A particle in a dodecomino

· A · B
C D E F
G H I ·
J K L ·

A to L are unit squares. Bound the lowest eigenvalue λ of the continuum −∇² in the lettered region, with ψ = 0 on its walls. Which shared edges matter most to the lower bound?

Bounds are rounded outwards (lower ones down, upper ones up). Gaps, losses and percentages come from the printed bounds.

Enlarging the region lowers λ, so the enclosing 4×4 box gives λ ≥ π²(1/16 + 1/16) ≥ 1.233. Rounding it into a disc of the same area 12 also lowers it (Faber–Krahn), so λ ≥ 2.4048²π/12 ≥ 1.514. Along a wall-to-wall chord of length ℓ, the kinetic energy is at least π²/ℓ² per unit probability. Summed over the axis-parallel chords through a point, 1/ℓ² is 1/16 + 1/16 = 1/8 in D; 1/16 + 1/9 = 25/144 in C, E, H and K; 1/9 + 1/9 = 2/9 in G, I, J and L; 1/16 + 1/4 = 5/16 in F; 1/16 + 1 = 17/16 in A; 1/4 + 1 = 5/4 in B. So λ ≥ π²/8 ≥ 1.233.

The inscribed 3×3 rectangle CDEGHIJKL gives λ ≤ 2π²/9 ≤ 2.194. A better trial state mixes the normalized ground states of three rectangles, each extended by zero: u₁ on CDEGHIJKL (3×3, level 2.194), u₂ on ADHK (1×4, level 10.49) and u₃ on CDEF (4×1, level 10.49). Where they overlap, (∫uᵢuⱼ, ∫∇uᵢ·∇uⱼ) is (0.638, 1.10) for u₁u₂; (0.319, 0.547) for u₁u₃; (0.335, 0.415) for u₂u₃. These are rounded to the safe side, and ψ = 50u₁ + 2u₂ + u₃ has ∫ψ² ≥ 2665.84 and ∫|∇ψ|² ≤ 5813.81, so λ ≤ 2.181.

Hersch's method gives each shared edge its own number p, and adds p∫ψ² over that edge to the energy on one side and −p∫ψ² on the other, which changes nothing in total. Each square then separates into intervals with these Robin coefficients at their ends (∞ at walls), and λ is at least the lowest square's level. The table gives each interval's two coefficients and its ground state, with rounded constants and coordinates measured within the square, and adds up the exact levels, each rounded down.

square | x ends: ground state | y ends: ground state | level ≥
A | (∞, ∞): sin(πx) | (−2.82, ∞): sinh(2.80(1−y)) | 9.869 − 7.836 = 2.033
B | (∞, ∞): sin(πx) | (−2.82, ∞): sinh(2.80(1−y)) | 9.869 − 7.836 = 2.033
C | (∞, −0.86): sin(0.639x) | (−0.39, ∞): sin(1.27(1−y)) | 0.408 + 1.622 = 2.030
D | (0.86, 0.74): cos(1.19x − 0.63) | (−0.44, 2.82): sin(0.789(1−y) + 0.27) | 1.405 + 0.623 = 2.028
E | (−0.74, 2.04): sinh(0.383(1−x) + 0.19) | (−0.14, ∞): sin(1.48(1−y)) | −0.147 + 2.179 = 2.032
F | (−2.04, ∞): sinh(1.96(1−x)) | (∞, 2.82): sin(2.43y) | −3.845 + 5.906 = 2.061
G | (∞, −0.61): sin(1.04x) | (0.65, 0.39): cos(0.971y − 0.59) | 1.082 + 0.943 = 2.025
H | (0.61, 0.51): cos(1.01x − 0.54) | (0.67, 0.44): cos(1.00y − 0.59) | 1.021 + 1.005 = 2.026
I | (−0.51, ∞): sin(1.15(1−x)) | (0.67, 0.14): cos(0.839y − 0.67) | 1.333 + 0.704 = 2.037
J | (∞, −0.62): sin(1.03x) | (∞, −0.65): sin(0.990y) | 1.057 + 0.979 = 2.036
K | (0.62, 0.6): cos(1.05x − 0.53) | (∞, −0.67): sin(0.963y) | 1.105 + 0.927 = 2.032
L | (−0.6, ∞): sin(1.05(1−x)) | (∞, −0.67): sin(0.963y) | 1.108 + 0.927 = 2.035

Hence λ ≥ 2.025, set by G. Subdividing tightens this. Each row below uses the optimal p on its grid for the lower bound, and Rayleigh–Ritz with piecewise biquadratic functions for the upper one. Graded parts grow as 1:3:5:… from both ends.

parts per side | numbers p | functions | lower | upper | gap/upper | time
1 | 15 | 31 | 2.030 | 2.103 | 3.5% | 6 ms
2 equal | 78 | 157 | 2.049 | 2.093 | 2.1% | 20 ms
4 equal | 348 | 697 | 2.067 | 2.089 | 1.1% | 40 ms
8 equal | 1464 | 2929 | 2.0776 | 2.0871 | 0.46% | 0.1 s
8 graded | 1464 | 2929 | 2.0819 | 2.0863 | 0.21% | 0.2 s
16 graded | 6000 | 12001 | 2.0848 | 2.0861 | 0.062% | 0.6 s

The certificate's 2.025 closes 89% of the gap between Faber–Krahn's 1.514 and the upper bound 2.0861.

The undivided squares give 2.030 with optimal p. Here one edge at a time is held at p = 0, a plain Neumann cut, and the others are re-optimized.

edge | size of its best p | λ ≥ | loss
A–D | 2.82 | 1.769 | 0.261
H–K | 0.67 | 1.869 | 0.161
G–H | 0.61 | 1.887 | 0.143
H–I | 0.52 | 1.912 | 0.118
C–D | 0.86 | 1.919 | 0.111
D–H | 0.43 | 1.936 | 0.094
D–E | 0.73 | 1.936 | 0.094
E–F | 2.05 | 1.967 | 0.063
I–L | 0.67 | 1.988 | 0.042
G–J | 0.65 | 1.991 | 0.039
J–K | 0.62 | 1.995 | 0.035
K–L | 0.60 | 1.996 | 0.034
C–G | 0.40 | 2.011 | 0.019
B–F | 2.82 | 2.014 | 0.016

No other edge costs more than the last row.